Weighted cluster bounds for the spinless t–V model on a branched chain with six sites per cell at n = 1/2

Spinless fermions move on an infinite one-dimensional lattice with sites A, B, C, D, E and F in each cell. Each cell's bonds, with the far end's cell offset in brackets, are of four types:
  α: A–E, B–D
  β: A–F, B–C
  γ: C–F
  δ: B–A(1)
Coordination numbers are 3 for A and B, 2 for C and F, and 1 for D and E.

  H = Σ_bonds [−t T_ij + V q_i q_j],

with T_ij = c†_i c_j + h.c. and q_i = n_i − ½. Here t = 1 and V = 2. There are n = 1/2 fermions per site, or 3 per cell, and e is the ground-state energy per site. How well do clusters of 2 to 14 sites bound e from below?

Bounds are rounded outwards (lower ones down, upper ones up), and a tiny safety margin can shift even round values. Unless stated otherwise, gaps and percentages come from the printed numbers.

Single bonds. First write H as a sum of two-site operators h.
  α, 2 per cell (1 = A, 2 = E): h = −T_12 + 2 q_1 q_2. With N = 0 to 2 fermions the lowest levels are 0.5, −1.5 and 0.5.
  β, 2 per cell (1 = A, 2 = F): the same h as α.
  γ, 1 per cell (1 = C, 2 = F): the same h as α.
  δ, 1 per cell (1 = B, 2 = A): the same h as α.
The minima add, so e ≥ [2 × (−1.5) + 2 × (−1.5) − 1.5 − 1.5]/6 = −1.5000.

Upper bounds come from trial states. Uncorrelated sites, filled at random, have energy 0. A Hartree–Fock state (densities that differ by up to 0.41 on equivalent sites) gives e ≤ −0.83256. A matrix-product state of bond dimension 16 gives e ≤ −0.86384. A gap is the distance from a lower bound to −0.86384, relative to the energy 0.86384 gained over the uncorrelated sites.

Anderson's clusters. Averaging a ground state over the lattice's symmetries keeps its energy and gives equivalent terms equal means. The equivalent sites are A ~ B, C ~ F and D ~ E. So if a cluster operator h has the same total coefficient, for each type of term, as one cell of H, then 6e = ⟨h⟩, which is at least the lowest level λ of h over all sectors of particle number. Particle–hole symmetry makes a chemical potential unnecessary. A cluster's means refer to the lowest state of h, or to a mixture if there are several. Several clusters (I, II, …) may share h, and then their λ add. In equal sharing, each of them counts once for every symmetric copy that it has per cell. The table gives the lower bound on e when each total is shared equally, and when the shares are optimized. Sites are named by position, so B1 is site B of cell 1.
row | sites | shape | bonds | largest sector | equal weights | optimized | gap | seconds
(a) | A0 E0 F0; B0 D0 A1; A0 C0 F0 | path; path; path | 1α 1β; 1α 1δ; 1β 1γ | 3 | −1.00001 | −1.00001 | 16% | <0.1
(b) | B0 C0 D0 A1; A0 C0 E0 F0 | star; path | 1α 1β 1δ; 1α 1β 1γ | 6 | −0.95535 | −0.91246 | 5.6% | <0.1
(c) | B0 C0 D0 A1; A0 B0 C0 F0 | star; path | 1α 1β 1δ; 2β 1γ | 6 | −0.92693 | −0.91246 | 5.6% | <0.1
(d) | B0 C0 D0 F0 A1 | tree | 1α 1β 1γ 1δ | 10 | −0.89338 | −0.89338 | 3.4% | <0.1
(e) | B0 C0 D0 F0 A1 E1 | tree | 2α 1β 1γ 1δ | 20 | −0.94438 | −0.89338 | 3.4% | <0.1
(f) | A0 B0 C0 D0 F0 A1 | tree | 1α 2β 1γ 1δ | 20 | −0.91405 | −0.87649 | 1.5% | <0.1
(g) | B0 C0 D0 F0 A1 E1 F1 | tree | 2α 2β 1γ 1δ | 35 | −0.90330 | −0.88940 | 3.0% | 0.1
(h) | B0 C0 D0 F0 A1 C1 E1 F1 | tree | 2α 2β 2γ 1δ | 70 | −0.88873 | −0.88873 | 2.9% | <0.1
(i) | A0 B0 C0 D0 E0 F0 A1 E1 F1 | tree | 3α 3β 1γ 1δ | 126 | −0.89756 | −0.86760 | 0.44% | 0.3
(j) | A0 B0 C0 D0 F0 A1 C1 E1 F1 | tree | 2α 3β 2γ 1δ | 126 | −0.91039 | −0.86753 | 0.43% | 0.2
(k) | B0 D0 A1 B1 C1 D1 E1 F1 A2 E2 | tree | 4α 2β 1γ 2δ | 252 | −0.90602 | −0.86848 | 0.54% | 0.2
(l) | B0 C0 D0 A1 B1 C1 D1 E1 F1 A2 | tree | 3α 3β 1γ 2δ | 252 | −0.88886 | −0.86711 | 0.38% | 0.5
(m) | B0 C0 D0 A1 B1 C1 D1 E1 F1 A2 E2 F2 | tree | 4α 4β 1γ 2δ | 924 | −0.89111 | −0.86605 | 0.26% | 0.7
(n) | B0 C0 D0 F0 A1 B1 C1 D1 E1 F1 A2 C2 E2 F2 | tree | 4α 4β 3γ 2δ | 3432 | −0.87937 | −0.86580 | 0.23% | 5
With equal weights (e), (f), (g), (i), (j), (k), (l) and (m) each lose to some smaller cluster. Optimized, (f) with 6 sites beats every equal-weight row.

Number the sites as listed, from 1. Row (b) has bonds α 13, β 12, δ 14 in I and α 13, β 14, γ 24 in II. Its optimized weights round to
  h on I = −2 T_13 − 1.46 T_12 − T_14 + 4 q_1 q_3 + 2.01 q_1 q_2 + 2 q_1 q_4.
  h on II = −0.54 T_14 − T_24 + 1.99 q_1 q_4 + 2 q_2 q_4.
With 0, 1, 2, … fermions the lowest levels are about 2.00, −3.734, −3.50, −3.734, 2.00 on I; 1.00, −1.740, −1.740, −1.740, 1.00 on II. The proved minima give e ≥ [−3.73447 − 1.74027]/6 ≥ −0.91246.

Row (e) has bonds α 13 56, β 12, γ 24, δ 15. Its optimized weights round to
  h = −2 T_13 − 2 T_12 − T_24 − T_15 + 4 q_1 q_3 + 4 q_1 q_2 + 2 q_2 q_4 + 2 q_1 q_5.
The levels are about 3.00, −4.01, −5.360, −5.360, −5.360, −4.01, 3.00. The proved minimum gives e ≥ −5.36023/6 ≥ −0.89338.

Row (f) has bonds α 24, β 15 23, γ 35, δ 26. Its optimized weights round to
  h = −2 T_24 − 0.42 T_15 − 1.58 T_23 − T_35 − T_26 + 4 q_2 q_4 + 0.46 q_1 q_5 + 3.54 q_2 q_3 + 2 q_3 q_5 + 2 q_2 q_6.
The levels are about 3.00, −3.53, −5.259, −5.17, −5.259, −3.53, 3.00. The proved minimum gives e ≥ −5.25894/6 = −0.87649.

Row (i) has bonds α 15 24 78, β 16 23 79, γ 36, δ 27. In its certificate, h is the sum over rows of the coefficient times the average of the operators.
operators | equal share | mean at equal shares (uncertified) | optimized coefficient, rounded
T_ij on α bonds, total −2:
  T_15 | 1/3 | 0.93 | −0.06
  T_24 | 1/3 | 0.79 | −1.29
  T_78 | 1/3 | 0.57 | −0.65
T_ij on β bonds, total −2:
  T_16 | 1/3 | 0.28 | −0.41
  T_23 | 1/3 | 0.24 | −1.19
  T_79 | 1/3 | 0.57 | −0.4
q_i q_j on α bonds, total 4:
  q_1 q_5 | 1/3 | −0.23 | −0.08
  q_2 q_4 | 1/3 | −0.20 | 2.64
  q_7 q_8 | 1/3 | −0.15 | 1.44
q_i q_j on β bonds, total 4:
  q_1 q_6 | 1/3 | −0.07 | 0.94
  q_2 q_3 | 1/3 | −0.06 | 2.42
  q_7 q_9 | 1/3 | −0.15 | 0.64
The terms that leave no choice add −T_36 − T_27 + 2 q_3 q_6 + 2 q_2 q_7.
The levels are about 3.00, −1.93, −3.95, −5.166, −5.206, −5.206, −5.166, −3.95, −1.93, 3.00. The proved minimum gives e ≥ −5.20561/6 ≥ −0.86761. A separate certificate, not shown, has less rounded coefficients, and its own minimum over all particle numbers gives −0.86760. Equal weights let ⟨T_15⟩ exceed ⟨T_78⟩ by 0.36, and the optimum brings both to about 0.81.

Reweighting (i) gains 0.02996, or 89% of its gap at equal weights. By the unrounded bounds of separate runs, reweighting only T_ij gives 76% of that gain and only q_i q_j gives 65%.

The gap 0.00376 of (i) splits among the terms of H by the difference of their uncertified means:
term | coefficient per site | mean in the bound | in the best trial state | part of the gap
T_ij on α bonds | −1/3 | 0.8081 | 0.8313 | −0.0077
T_ij on β bonds | −1/3 | 0.3523 | 0.3386 | 0.0046
T_ij on γ bonds | −1/6 | 0.8152 | 0.8238 | −0.0014
T_ij on δ bonds | −1/6 | 0.2957 | 0.2776 | 0.0030
q_i q_j on α bonds | 2/3 | −0.2063 | −0.2096 | −0.0022
q_i q_j on β bonds | 2/3 | −0.0934 | −0.0863 | 0.0047
q_i q_j on γ bonds | 1/3 | −0.2068 | −0.2071 | −0.0001
q_i q_j on δ bonds | 1/3 | −0.0807 | −0.0721 | 0.0029

Result: −0.86580 ≤ e ≤ −0.86384, a gap of 0.23%. The lower bound comes from row (n), by a separate certificate that is not shown. The best mean-field energy found, −0.83256, is too high by 0.03128 to 0.03324.